TM gap above band 4 of a rectangular photonic crystal of round rods, with plane group p2gg

Light in the plane of an infinite crystal obeys −∇²E = (2πν)² εE, for the field perpendicular to the plane, where ν is 1 over the vacuum wavelength. The cell is spanned by perpendicular vectors of lengths 1 and 1.25. With centres in fractional coordinates, ε = 6 in discs of radius 0.13 centred at (0.15, 0.85), (0.35, 0.35), (0.65, 0.65) and (0.85, 0.15); ε = 6 in discs of radius 0.06 centred at (0, 1/2) and (1/2, 0); and ε = 1 elsewhere. Bound max ν₄(k) and min ν₅(k) over the Brillouin zone.

Bounds, including that on |k|, are rounded outwards (lower ones down, upper ones up). So are the percentages that bound gap/midgap, which come from the printed bounds on ν.

Wave vectors are listed in the reciprocal basis, so exp(2πi G·r) is periodic for integers G = (h, j), and |G|² = h² + 0.64j². The discs fill f = 4×π×0.13²/1.25 ≈ 0.1699 and 2×π×0.06²/1.25 ≈ 0.01810 of the cell. So ε has mean 1.940 and Fourier coefficients 5 × Σ f F S, where F = 2J₁(x)/x at x = 2π|G| × radius, and S is the mean of exp(−2πi G·r) over the centres. These are the first few, with each entry calculated from unrounded values:

G | G² | x | F | S | coefficient
(0, 1) | 0.64 | 0.65, 0.30 | 0.948, 0.989 | 0, 0 | 0
(1, 0) | 1 | 0.82, 0.38 | 0.919, 0.982 | 0, 0 | 0
(1, 1) | 1.64 | 1.05, 0.48 | 0.869, 0.971 | 0.345, −1 | 0.167
(0, 2) | 2.56 | 1.31, 0.60 | 0.801, 0.955 | −0.309, 1 | −0.124
(1, 2) | 3.56 | 1.54, 0.71 | 0.731, 0.938 | 0.769, 0 | 0.478
(2, 0) | 4 | 1.63, 0.75 | 0.702, 0.931 | −0.309, 1 | −0.100
(2, 1) | 4.64 | 1.76, 0.81 | 0.660, 0.920 | 0.769, 0 | 0.431

Write [g] for a function's matrix in the kept plane waves. Ritz's method, with [ε], gives upper bounds. By Cauchy–Schwarz, multiplication by a positive g is at least the operator that is [1/g]⁻¹ on those waves and 0 on the rest. Apply that to g = c − ε, with a constant c > 6. The omitted waves then decouple and see ε = c. So replacing [ε] by c − [1/g]⁻¹ gives lower bounds, so long as each omitted wave has |k + G|² ≥ cν².

Symmetry and time reversal leave 1/4 of the zone, a quadrilateral with corners Γ = (0, 0), Y = (0, 1/2), X = (1/2, 0) and S = (1/2, 1/2). There |k| ≤ 0.641, so c = (least omitted |G| − 0.641)²/0.86², rounded down, serves up to ν = 0.86. Where a coarse search puts the edges:

waves | next G² | c | ν₄ at (0, 3/8) | ν₅ at Γ | time
15 | 4 | 2.49 | ≤ 0.635, no lower bound | ≤ 0.757, no lower bound | 4 ms
47 | 11.56 | 10.2 | [0.591, 0.612] | [0.675, 0.740] | 11 ms
133 | 35.24 | 37.9 | [0.6074, 0.6107] | [0.7253, 0.7311] | 39 ms
353 | 89.96 | 105 | [0.60962, 0.61024] | [0.72895, 0.72995] | 0.3 s

With 353 waves, the symmetry points and corners have:

k | vacuum ν² | ν₄ | ν₅
Γ | 0, 16/25 (×2), 1 (×2) | [0.605, 0.607] | [0.728, 0.730]
Y | 4/25 (×2), 29/25 (×4) | [0.608, 0.610] | [0.804, 0.806]
X | 1/4 (×2), 0.89 (×4) | [0.563, 0.564] | [0.746, 0.748]
S | 0.41 (×4), 1.69 (×4) | [0.458, 0.460] | [0.805, 0.807]

The quadratic form is convex in k. So on a triangle, the top Ritz value in the centre's four lowest states is greatest at a corner, and bounds ν₄ from above. Five triangles give ν₄ ≤ 0.6572:

corners | its ν there
Γ, Y, (1/4, 1/4) | 0.6232, 0.6387, 0.6057
Γ, X, (1/4, 1/4) | 0.6572, 0.6043, 0.6062
(1/4, 1/4), Y, (1/4, 1/2) | 0.5910, 0.6461, 0.5689
(1/4, 1/4), (1/4, 1/2), S | 0.6081, 0.5624, 0.4721
(1/4, 1/4), X, S | 0.5997, 0.6116, 0.4852

For ν₅, take the lower-bound form, replace it by its tangent in k at the centre, and add a large penalty, of rank four, on its own four lowest states there. The least eigenvalue is then at most ν₅², and concave in k, so it's least at a corner. Five triangles give ν₅ ≥ 0.6893:

corners | its ν there
Γ, Y, (1/4, 1/4) | 0.6893, 0.7797, 0.7417
Γ, (1/4, 0), (1/4, 1/4) | 0.6990, 0.7286, 0.7364
(1/4, 0), X, (1/4, 1/4) | 0.7265, 0.7157, 0.7437
(1/4, 1/4), Y, S | 0.7515, 0.7550, 0.7711
(1/4, 1/4), X, S | 0.7471, 0.6985, 0.7813

Now bisect the worst cell repeatedly, each half keeping its parent's bound if that is better.

triangles | max ν₄ ≤ | min ν₅ ≥ | gap/midgap ≥ | time
2 + 2 | 0.6785 | 0.6404 | not proved | 0.1 s
5 + 5 | 0.6572 | 0.6893 | 4.7% | 0.4 s
20 + 20 | 0.6154 | 0.7262 | 16.5% | 1.9 s
80 + 80 | 0.6104 | 0.7289 | 17.6% | 8.7 s

So 0.6104 < ν < 0.7289 has no TM mode. Conversely ν₄ ≥ 0.60962 at (0, 3/8) and ν₅ ≤ 0.72995 at Γ, which encloses both edges and limits the ratio to 18.0%. Before rounding, the cutoff's uncertainty in those two levels makes up 91% of the enclosures' combined width. Those two Ritz states hold 87% and 53% of their electric energy where ε = 6.

TE modes fill this gap: band 3 runs from below 0.568 at S to above 0.859 at Y.

With 147 waves and other sizes:

radius | max ν₄ | min ν₅
0.115, 0.045 | [0.641, 0.648] | [0.783, 0.792]
0.125, 0.055 | [0.616, 0.623] | [0.743, 0.752]
0.135, 0.065 | [0.595, 0.601] | [0.703, 0.711]
0.145, 0.075 | [0.577, 0.581] | [0.666, 0.673]

Raising ε anywhere lowers every frequency, so 0.648 < ν < 0.666 stays free of TM modes even if each radius errs independently by up to 0.015.